Onsager's lower bound for Lu²²⁺

Lu²²⁺ (indium-like lutetium) has 49 electrons and a fixed nucleus, with H = Σᵢ(−½∇ᵢ² − 71/rᵢ) + W (continuum, nonrelativistic, atomic units), where W sums 1/rᵢⱼ over 1176 pairs. Bound its lowest energy E by replacing W with a one-electron potential.

Bounds are rounded outwards (lower ones down, upper ones up). Gaps and percentages come from the printed numbers.

The Hartree–Fock determinant [Kr] 4d¹⁰ 4f³ ⁴I° gives E ≤ −13658. Its repulsion, 3997, is a spherical Hartree energy of 4256 less X = 259 for exchange and self-interaction. Dropping W leaves hydrogenic shells with 2, 8, 18 and 21 electrons, so E ≥ −71²(2/2 + 8/8 + 18/18 + 21/32) ≥ −18432.

Smear each electron into a unit cloud ∝ exp(−|x − xᵢ|²/s²). By Newton's theorem two clouds repel by at most 1/rᵢⱼ, and the 49 clouds minus any screening charge σ have positive Coulomb energy, a square that we drop. If σ is a sum of Gaussians with charges q and radii a,

W ≥ Σᵢu(rᵢ) − D,  u(r) = Σq erf(r/√(a² + s²))/r − 1/(√(2π)s),  D = ΣΣqq′/√(π(a² + a′²)).

The electrons are now independent, so E is at least the sum of the 49 lowest levels of −½∇² − 71/r + u, less D. One Gaussian, with q = 41, a = 0.18 and s = 0.055, makes u = 41 erf(r/√0.035425)/r − 1/(0.055√(2π)) and D = 41²/(0.18√(2π)) ≤ 3725.68. Sturm counts bound the levels from below, per electron: 1s² −2283.32, 2s² −409.30, 2p⁶ −404.50, 3s² −112.04, 3p⁶ −105.91, 3d¹⁰ −91.83, 4s² −52.83, 4p⁶ −50.12, 4d¹⁰ −44.52, 4f³ −36.37, so E ≥ −10550.77 − 3725.68 ≥ −14277.

Mean radii run from 0.021 to 0.50, so let each electron take, at each r, the allowed s that makes u largest. Each row refits the parameters (the first four rows start from the later ones), and its gap is measured from −13658.

Gaussians in σ | total charge | allowed widths | E ≥ | gap | gap/X | seconds
1 | 41 | 0.055 | −14277 | 619 | 2.39 | 0.7
3 | 49 | 0.048 | −14110 | 452 | 1.75 | 1
4 | 49.1 | 0.029, 0.088 | −13975 | 317 | 1.22 | 2
4 | 49.25 | 0.024, 0.054, 0.13 | −13938 | 280 | 1.08 | 1
1 | 40.3 | all | −14152 | 494 | 1.91 | 0.7
2 | 47.2 | all | −13929 | 271 | 1.05 | 0.9
3 | 48.7 | all | −13906 | 248 | 0.958 | 3
4 | 48.8 | all | −13904 | 246 | 0.950 | 3

Of the first row's gap, more Gaussians alone remove 27%, free widths alone 20%, and both 60%.

With the single width 0.048, (q, a) = (5.5, 0.06), (17, 0.14), (26.5, 0.41) gives D ≤ 3970.86 and, per electron, the lower bounds 1s² −2249.77, 2s² −394.93, 2p⁶ −385.67, 3s² −110.87, 3p⁶ −104.58, 3d¹⁰ −90.40, 4s² −44.24, 4p⁶ −41.48, 4d¹⁰ −35.90, 4f³ −28.66, so E ≥ −10138.98 − 3970.86 ≥ −14110.

The last row's (q, a) = (1.6, 0.02), (5.9, 0.059), (15.8, 0.15), (25.5, 0.41) gives D ≤ 4158.50 (the unrounded sum of self-energies near 51.1, 235, 664, 633 and cross terms near 171, 189, 112, 653, 410, 1041). At a few radii, with one term for each Gaussian and the smeared electron's self-energy last, adding the terms as rounded:

r | best s | u(r) | screened charge 71 − ru
0.01 | 0.014 | 70 + 109 + 118 + 70 − 28 = 339 | 67.6
0.02 | 0.017 | 58 + 105 + 117 + 70 − 23 = 327 | 64.5
0.05 | 0.026 | 31.0 + 85.8 + 113.0 + 69.7 − 15.3 = 284.2 | 56.8
0.1 | 0.040 | 16.0 + 56.2 + 100.8 + 68.5 − 10.0 = 231.5 | 47.9
0.2 | 0.068 | 8.0 + 29.5 + 72.2 + 64.2 − 5.9 = 168.0 | 37.4
0.5 | 0.16 | 3.20 + 11.80 + 31.56 + 45.49 − 2.49 = 89.56 | 26.2
1 | 0.38 | 1.60 + 5.90 + 15.79 + 25.21 − 1.05 = 47.45 | 23.6

Its lowest levels, beside those of the bare nucleus:

subshell | electrons | −71²/2n² | level ≥ | running sum
1s | 2 | −2521 | −2196.84 | −4393.68
2s | 2 | −630 | −382.60 | −5158.88
2p | 6 | −630 | −368.56 | −7370.24
3s | 2 | −280 | −106.91 | −7584.06
3p | 6 | −280 | −100.24 | −8185.50
3d | 10 | −280 | −87.43 | −9059.80
4s | 2 | −158 | −39.51 | −9138.82
4p | 6 | −158 | −36.64 | −9358.66
4d | 10 | −158 | −31.32 | −9671.86
4f | 3 | −158 | −24.44 | −9745.18

So E ≥ −9745.18 − 4158.50 ≥ −13904, and the gap of 246 is 1.8% of the upper bound's size and 6.2% of the repulsion. Deleting each Gaussian in turn, without refitting, costs 51, 291, 829 and 688.

Evaluating each step in the determinant splits the gap (uncertified):

source | first row | last row
smearing | 263 | 108
square: clouds about their spherical mean | 188 | 135
square: that mean minus σ | 147 | 1
the rest: orbital relaxation, mesh and rounding | 21 | 2

The hole energy, u minus the potential of σ, stands in for exchange. Per electron:

orbital | ⟨r⟩ | s there | exchange | hole energy | ratio
1s | 0.021 | 0.017 | −24.8 | −37.7 | 1.5
2s | 0.090 | 0.037 | −10.1 | −17.7 | 1.8
2p | 0.076 | 0.033 | −10.1 | −19.6 | 1.9
3s | 0.23 | 0.076 | −4.93 | −8.98 | 1.8
3p | 0.22 | 0.073 | −4.79 | −9.43 | 2.0
3d | 0.19 | 0.065 | −4.61 | −9.95 | 2.2
4s | 0.49 | 0.15 | −2.47 | −4.55 | 1.8
4p | 0.49 | 0.15 | −2.31 | −4.58 | 2.0
4d | 0.50 | 0.16 | −1.99 | −4.50 | 2.3
4f | 0.49 | 0.15 | −1.91 | −4.29 | 2.2

Summed over the determinant's electrons, hole energies overshoot exchange by 26, 72, 89 and 50 in shells n = 1, 2, 3 and 4. The gap is 11 times the 4f orbital's binding energy, 23.3, far too coarse for ionization energies.